Beyond T2 with three-electron density matrices: H₂CCPH with C2–P at 2.8 Å, (8e, 7o)

The model geometry is Cs, with these bond lengths in Å: C1–C2 1.31; C2–P 1.64; C1–H1, C1–H2 1.09; P–H3 1.39. Angles: C1–C2–P 180°, H1–C1–C2 121°, H3–P–C2 99°. Dihedral: H1–C1–P–H3 −92°. From there C2–P is set to 2.8 Å, the pieces moving rigidly. H is the Coulomb Hamiltonian of 8 electrons in the 7 natural orbitals of a ¹A′ CASSCF/def2-SVP solution, with 11 inner orbitals (9 a′, 2 a″) kept full. This finite model is defined by its integrals in double precision, and its lower bounds say nothing about the continuum.

Orbitals (Cs labels; main atomic weights):
1 (a′): on P; P 3s 82%, P 3p 11%
2 (a′): π(C1–C2); C1 2p 52%, C2 2p 48%
3 (a′): σ(C2–P); C2 2p 37%, P 3p 31%, C2 2s 30%
4 (a″): π(C2–P); P 3p 70%, C2 2p 28%
5 (a″): π*(C2–P); C2 2p 65%, P 3p 30%
6 (a′): σ*(C2–P); P 3p 68%, C2 2s 15%
7 (a′): π*(C1–C2); C2 2p 52%, C1 2p 48%

The determinant Φ with occupations |2222000⟩ lies at −417.7235 hartree. E is H's lowest singlet eigenvalue, in millihartree (mEh) from there, and −E will be called the correlation energy. How much of the gap that the two-electron conditions leave do the four three-electron conditions close, and which of them matter?

Energy bounds are rounded outwards (lower ones down, upper ones up). The gaps and percentages that follow come from the printed numbers, except the last sentence's shares, which are rounded to add up to 100%.

⟨H⟩ is linear in the one- and two-electron density matrices (the moments), so its minimum under conditions that every state obeys is a lower bound, here certified in interval arithmetic. The minimizing moments are called the optimum. With annihilators a, occupations n = a†a and their total N, ⟨B†B⟩ ≥ 0 for any linear combination B of monomials aa (D), a†a† (Q) or a†a (G). For aaa (T1) or a†aa (T2), the three-electron terms cancel in ⟨B†B + BB†⟩ ≥ 0. The moments are spin-invariant, and obey the sum rules ⟨X(N − 8)⟩ = ⟨XS_z⟩ = 0 for X = 1 or a†a.

Full CI (260 ¹A′ functions) gives a state Ψ with the leading weights |2222000⟩ 0.649, |2211110⟩ 0.104, |2220200⟩ 0.093, |2022002⟩ 0.027, |2202020⟩ 0.024, |2200220⟩ 0.024. Ψ proves E ≤ −177.0514 and is numerically exact, so a lower bound's gap to that is its own slack. With two-electron moments alone:
conditions | E ≥ | gap | gap over −E | seconds
DQG | −196.80 | 19.7486 | 11% | 0.1
DQG+T1 | −183.10 | 6.0486 | 3.4% | 0.3
DQG+T1+T2 | −178.311 | 1.2596 | 0.71% | 1.9

T1 and T2 each ask only that a sum of two squares be positive. With three-electron moments as further unknowns, each square can be held positive alone: ⟨B†B⟩ ≥ 0 for B of type aaa (D3) and a†a†a† (Q3), which add up to T1, and a†aa (E3) and a†a†a (F3), which add up to T2. The sum rules, now also with X = a†a†aa, tie the 56 electron triples to the 28 pairs. The unknowns grow from 365 to 3,903, and the new conditions are matrices of these sizes, by spatial symmetry.
operators | a′ | a″
D3, Q3, spin 1/2 | 60 | 52
D3, Q3, spin 3/2 | 15 | 20
E3, F3, spin 1/2 | 185 | 158
E3, F3, spin 3/2 | 75 | 72

Each line below adds some of them to DQG+T1+T2. An eigenvalue is the least value of a condition's mean square over B with coefficients of norm 1, and the last column has those below −10⁻⁵ of the conditions left out, at the optimum found. That optimum is uncertified. Its three-electron moments do not enter ⟨H⟩ and need not be unique, so one violated inequality can sometimes be mended at no cost, even where the whole condition cannot.
added | E ≥ | gap over −E | share of the DQG+T1+T2 gap closed | seconds | eigenvalues
D3 and Q3 | −178.239 | 0.67% | 5.7% | 32 | E3 −0.016, F3 −0.018
E3 | −177.606 | 0.31% | 56% | 38 | D3 −0.00003, Q3 −0.0026, F3 −0.0037
F3 | −177.352 | 0.17% | 76% | 38 | D3 −0.0012, Q3 −0.00020, E3 −0.0018
E3 and F3 | −177.1948 | 0.081% | 89% | 43 | D3 −0.00002, Q3 −0.00005
all four | −177.1859 | 0.076% | 89% | 47 | –

With D3 and Q3, the optimum violates F3, for example on orbitals 2 [π(C1–C2)], 3 [σ(C2–P)], 4 [π(C2–P)], 5 [π*(C2–P)], 6 [σ*(C2–P)] and 7 [π*(C1–C2)]. Take B₁ = a†₅↑a†₇↑a₂↓, B₂ = a†₄↑a†₆↑a₆↓, B₃ = a†₂↑a†₅↑a₇↓ and B₄ = a†₃↑a†₄↑a₆↓.
rounded mean of | Ψ | optimum
B₁†B₁ = n₂↓(1−n₅↑)(1−n₇↑) = n₂↓ − n₂↓n₅↑ − n₂↓n₇↑ + n₂↓n₅↑n₇↑ | 0.7421 | 0.7417
B₂†B₂ = (1−n₄↑)(1−n₆↑)n₆↓ | 0.0421 | 0.0419
B₃†B₃ = (1−n₂↑)(1−n₅↑)n₇↓ | 0.0338 | 0.0359
B₄†B₄ = (1−n₃↑)(1−n₄↑)n₆↓ | 0.0331 | 0.0290
B₁†B₂ = a†₂↓a₇↑a₅↑a†₄↑a†₆↑a₆↓ = −a†₂↓a†₄↑a†₆↑a₇↑a₆↓a₅↑ | −0.0041 | −0.0045
B₁†B₃ = (1−n₅↑)a†₂↑a†₂↓a₇↓a₇↑ | −0.1511 | −0.1515
B₁†B₄ = a†₂↓a₇↑a₅↑a†₃↑a†₄↑a₆↓ = −a†₂↓a†₃↑a†₄↑a₇↑a₆↓a₅↑ | 0.0112 | 0.0115
B₂†B₃ = a†₆↓a₆↑a₄↑a†₂↑a†₅↑a₇↓ = a†₂↑a†₅↑a†₆↓a₇↓a₆↑a₄↑ | −0.0063 | −0.0115
B₂†B₄ = (1−n₄↑)n₆↓a†₃↑a₆↑ | 0.0284 | 0.0284
B₃†B₄ = a†₇↓a₅↑a₂↑a†₃↑a†₄↑a₆↓ = a†₃↑a†₄↑a†₇↓a₆↓a₅↑a₂↑ | −0.0037 | 0.0028
For B = B₁ + 3B₂ + 4B₃ − 3B₄, the last column gives ⟨B†B⟩ = 0.7417 + 9×0.0419 + 16×0.0359 + 9×0.0290 − 6×0.0045 − 8×0.1515 − 6×0.0115 − 24×0.0115 − 18×0.0284 − 24×0.0028 = −0.2082, against 0.0855 in Ψ. T2 lets this pass, because the optimum's ⟨BB†⟩ is about 9.7, which makes up for it. Imposing this 4×4 block alone gains next to nothing.

With E3, the optimum violates F3, for example on orbitals 1 [on P], 2 [π(C1–C2)] and 4 [π(C2–P)]. Take B₁ = a†₁↑a†₄↑a₂↑ and B₂ = a†₁↑a†₂↓a₄↓.
rounded mean of | Ψ | optimum
B₁†B₁ = (1−n₁↑)n₂↑(1−n₄↑) = n₂↑ − n₁↑n₂↑ − n₂↑n₄↑ + n₁↑n₂↑n₄↑ | 0.0002 | −0.0001
B₂†B₂ = (1−n₁↑)(1−n₂↓)n₄↓ | 0.0001 | −0.0001
B₁†B₂ = (1−n₁↑)a†₂↑a†₂↓a₄↓a₄↑ | 0.0000 | 0.0007
The last column's −0.0001 for B₁ is already impossible, and the cross term makes it worse. For B = B₁ − B₂, ⟨B†B⟩ = −0.0001 − 0.0001 − 2×0.0007 = −0.0016, against 0.0003 in Ψ. T2 lets this pass, because the optimum's ⟨BB†⟩ is about 0.24, which makes up for it. Imposing this 2×2 block alone gains next to nothing.

With F3, the optimum violates E3, for example on orbitals 2 [π(C1–C2)], 3 [σ(C2–P)], 5 [π*(C2–P)], 6 [σ*(C2–P)] and 7 [π*(C1–C2)]. Take B₁ = a†₅↓a₂↓a₂↑, B₂ = a†₅↓a₃↓a₃↑, B₃ = a†₅↓a₆↓a₃↑ and B₄ = a†₅↓a₇↓a₇↑.
rounded mean of | Ψ | optimum
B₁†B₁ = n₂↑n₂↓(1−n₅↓) = n₂↑n₂↓ − n₂↑n₂↓n₅↓ | 0.73997 | 0.73997
B₂†B₂ = n₃↑n₃↓(1−n₅↓) | 0.68789 | 0.68799
B₃†B₃ = n₃↑(1−n₅↓)n₆↓ | 0.04052 | 0.04104
B₄†B₄ = (1−n₅↓)n₇↑n₇↓ | 0.03162 | 0.03155
B₁†B₂ = (1−n₅↓)a†₂↑a†₂↓a₃↓a₃↑ | 0.00476 | 0.00502
B₁†B₃ = (1−n₅↓)a†₂↑a†₂↓a₆↓a₃↑ | 0.00014 | 0.00015
B₁†B₄ = (1−n₅↓)a†₂↑a†₂↓a₇↓a₇↑ | −0.15111 | −0.15154
B₂†B₃ = n₃↑(1−n₅↓)a†₃↓a₆↓ | −0.00020 | −0.00017
B₂†B₄ = (1−n₅↓)a†₃↑a†₃↓a₇↓a₇↑ | −0.01983 | −0.01981
B₃†B₄ = (1−n₅↓)a†₃↑a†₆↓a₇↓a₇↑ | −0.00119 | −0.00150
For B = 7B₁ + B₂ + B₃ + 34B₄, the last column gives ⟨B†B⟩ = 49×0.73997 + 0.68799 + 0.04104 + 1156×0.03155 + 14×0.00502 + 14×0.00015 − 476×0.15154 − 2×0.00017 − 68×0.01981 − 68×0.00150 = −0.05072, against 0.25014 in Ψ. T2 lets this pass, because the optimum's ⟨BB†⟩ is about 207, which makes up for it. Imposing this 4×4 block alone gains next to nothing.

The optima can be compared with Ψ. In this selection, n with no arrow counts both spins, and S is an orbital's spin.
rounded mean of | Ψ | all four | DQG+T1+T2 | DQG
n₁ | 1.995 | 1.995 | 1.994 | 1.991
n₂ | 1.896 | 1.895 | 1.893 | 1.867
n₃ | 1.722 | 1.722 | 1.723 | 1.751
n₄ | 1.572 | 1.572 | 1.575 | 1.578
n₅ | 0.429 | 0.428 | 0.424 | 0.403
n₆ | 0.282 | 0.282 | 0.283 | 0.286
n₇ | 0.105 | 0.106 | 0.108 | 0.125
a†₅↑a†₅↓a₄↓a₄↑ | −0.286 | −0.286 | −0.283 | −0.266
a†₇↑a†₇↓a₂↓a₂↑ | −0.193 | −0.193 | −0.193 | −0.217
a†₆↑a†₆↓a₃↓a₃↑ | −0.191 | −0.191 | −0.191 | −0.188
S₅·S₆ | −0.080 | −0.080 | −0.079 | −0.068
S₃·S₄ | −0.079 | −0.079 | −0.079 | −0.067

So −177.1859 ≤ E ≤ −177.0514. The three-electron conditions divide the gap by about 1.2596/0.1345 = 9.4, for 25 times the run time. What is left is the sum of the certificate's squares in Ψ. In the one found, before rounding, F3 holds 51%, E3 holds 45% and Q3 holds 4%.